A particle in a polyomino of 17 squares

· · · A · ·
· · · B C ·
· D E F G H
· I J K L M
N O P · Q ·

A to Q are unit squares. Bound the lowest eigenvalue λ of the continuum −∇² in the lettered region, with ψ = 0 on its walls. How much does λ rise when one square is removed?

Bounds, including those on each rise, are rounded outwards (lower ones down, upper ones up). Gaps and rises come from the printed bounds.

Enlarging the region lowers λ, so the enclosing 6×5 box gives λ ≥ π²(1/36 + 1/25) ≥ 0.6689. Rounding it into a disc of the same area 17 also lowers it (Faber–Krahn), so λ ≥ 2.4048²π/17 ≥ 1.068. Along a wall-to-wall chord of length ℓ, the kinetic energy is at least π²/ℓ² per unit probability. Summed over the axis-parallel chords through a point, 1/ℓ² is 1/25 + 1/16 = 41/400 in F, G, K and L; 1/25 + 1/9 = 34/225 in D, E, I and J; 1/9 + 1/9 = 2/9 in O and P; 1/25 + 1/4 = 29/100 in H and M; 1/16 + 1/4 = 5/16 in B and C; 1/16 + 1 = 17/16 in A and Q; and no less in N. So λ ≥ 41π²/400 ≥ 1.011.

The inscribed 5×2 rectangle DEFGHIJKLM gives λ ≤ 29π²/100 ≤ 2.863. A better trial state mixes the normalized ground states of three rectangles, each extended by zero: u₁ on DEFGHIJKLM (5×2, level 2.863), u₂ on BCFGKL (2×3, level 3.565) and u₃ on DEIJOP (2×3, level 3.565). Where they overlap, (∫uᵢuⱼ, ∫∇uᵢ·∇uⱼ) is (0.597, 0.892) for u₁u₂; (0.369, 0.551) for u₁u₃. These are rounded to the safe side, and ψ = 10u₁ + 5u₂ + 3u₃ has ∫ψ² ≥ 215.84 and ∫|∇ψ|² ≤ 529.77, so λ ≤ 2.455.

Hersch's method gives each shared edge its own number p, and adds p∫ψ² over that edge to the energy on one side and −p∫ψ² on the other, which changes nothing in total. Each square then separates into intervals with these Robin coefficients at their ends (∞ at walls), and λ is at least the lowest square's level. The table gives each interval's two coefficients and its ground state, with rounded constants and coordinates measured within the square, and adds up the exact levels, each rounded down.

square | x ends: ground state | y ends: ground state | level ≥
A | (∞, ∞): sin(πx) | (−2.85, ∞): sinh(2.83(1−y)) | 9.869 − 8.011 = 1.858
B | (∞, 0.26): sin(1.72x) | (−1.19, 2.85): sinh(1.07(1−y) + 0.39) | 2.961 − 1.143 = 1.818
C | (−0.26, ∞): sin(1.39(1−x)) | (−1.03, ∞): sinh(0.301(1−y)) | 1.918 − 0.091 = 1.827
D | (∞, −0.85): sin(0.661x) | (−0.49, ∞): sin(1.18(1−y)) | 0.436 + 1.382 = 1.818
E | (0.85, −0.73): sinh(0.694x + 1.1) | (−0.08, ∞): sin(1.52(1−y)) | −0.482 + 2.304 = 1.822
F | (0.73, 0.14): cos(0.863x − 0.70) | (0.18, 1.19): cos(1.03y − 0.17) | 0.744 + 1.061 = 1.805
G | (−0.14, 1.32): sin(0.839(1−x) + 0.57) | (0.3, 1.03): cos(1.05y − 0.28) | 0.704 + 1.107 = 1.811
H | (−1.32, ∞): sinh(1.01(1−x)) | (0.2, ∞): sin(1.69(1−y)) | −1.024 + 2.851 = 1.827
I | (∞, −0.67): sin(0.963x) | (0.48, 0.49): cos(0.947y − 0.47) | 0.927 + 0.896 = 1.823
J | (0.67, 0.17): cos(0.858x − 0.66) | (1.49, 0.08): cos(1.04y − 0.96) | 0.736 + 1.079 = 1.815
K | (−0.17, −0.11): cosh(0.536(1−x) − 0.21) | (∞, −0.18): sin(1.45y) | −0.288 + 2.093 = 1.805
L | (0.11, 1.08): cos(0.959x − 0.11) | (2.85, −0.3): sin(0.943y + 0.32) | 0.919 + 0.889 = 1.808
M | (−1.08, ∞): sinh(0.494(1−x)) | (∞, −0.2): sin(1.43y) | −0.244 + 2.050 = 1.806
N | (∞, −2.85): sinh(2.83x) | (∞, ∞): sin(πy) | −8.011 + 9.869 = 1.858
O | (2.85, −0.55): sin(0.640x + 0.22) | (∞, −0.48): sin(1.19y) | 0.409 + 1.407 = 1.816
P | (0.55, ∞): sin(1.86(1−x)) | (∞, −1.49): sinh(1.27y) | 3.454 − 1.623 = 1.831
Q | (∞, ∞): sin(πx) | (∞, −2.85): sinh(2.83y) | 9.869 − 8.011 = 1.858

Hence λ ≥ 1.805, set by F and K. Subdividing tightens this. Each row below uses the optimal p on its grid for the lower bound, and Rayleigh–Ritz with piecewise biquadratic functions for the upper one. Graded parts grow as 1:3:5:… from both ends.

parts per side | numbers p | functions | lower | upper | gap/upper | time
1 | 22 | 45 | 1.813 | 2.040 | 11% | 5 ms
2 equal | 112 | 225 | 1.895 | 2.017 | 6.0% | 20 ms
4 equal | 496 | 993 | 1.950 | 2.007 | 2.8% | 40 ms
8 equal | 2080 | 4161 | 1.977 | 2.003 | 1.3% | 0.1 s
8 graded | 2080 | 4161 | 1.987 | 2.001 | 0.70% | 0.1 s
16 graded | 8512 | 17025 | 1.9965 | 2.0003 | 0.19% | 0.8 s

The certificate's 1.805 closes 79% of the gap between Faber–Krahn's 1.068 and the upper bound 2.0003.

Removing a square can only raise λ. The same method encloses the new level, here for seven of the squares, favouring the well-occupied ones, beside the (uncertified) probability that each held before. Rises are measured from [1.9965, 2.0003].

removed | probability | lower | upper | rise
E | 7.9% | 2.517 | 2.524 | 25% to 27%
F | 22% | 3.204 | 3.211 | 60% to 61%
G | 18% | 2.626 | 2.632 | 31% to 32%
H | 2.1% | 2.208 | 2.215 | 10% to 11%
I | 3.1% | 2.143 | 2.150 | 7.1% to 7.7%
J | 11% | 2.436 | 2.445 | 21% to 23%
K | 13% | 3.365 | 3.374 | 68% to 69%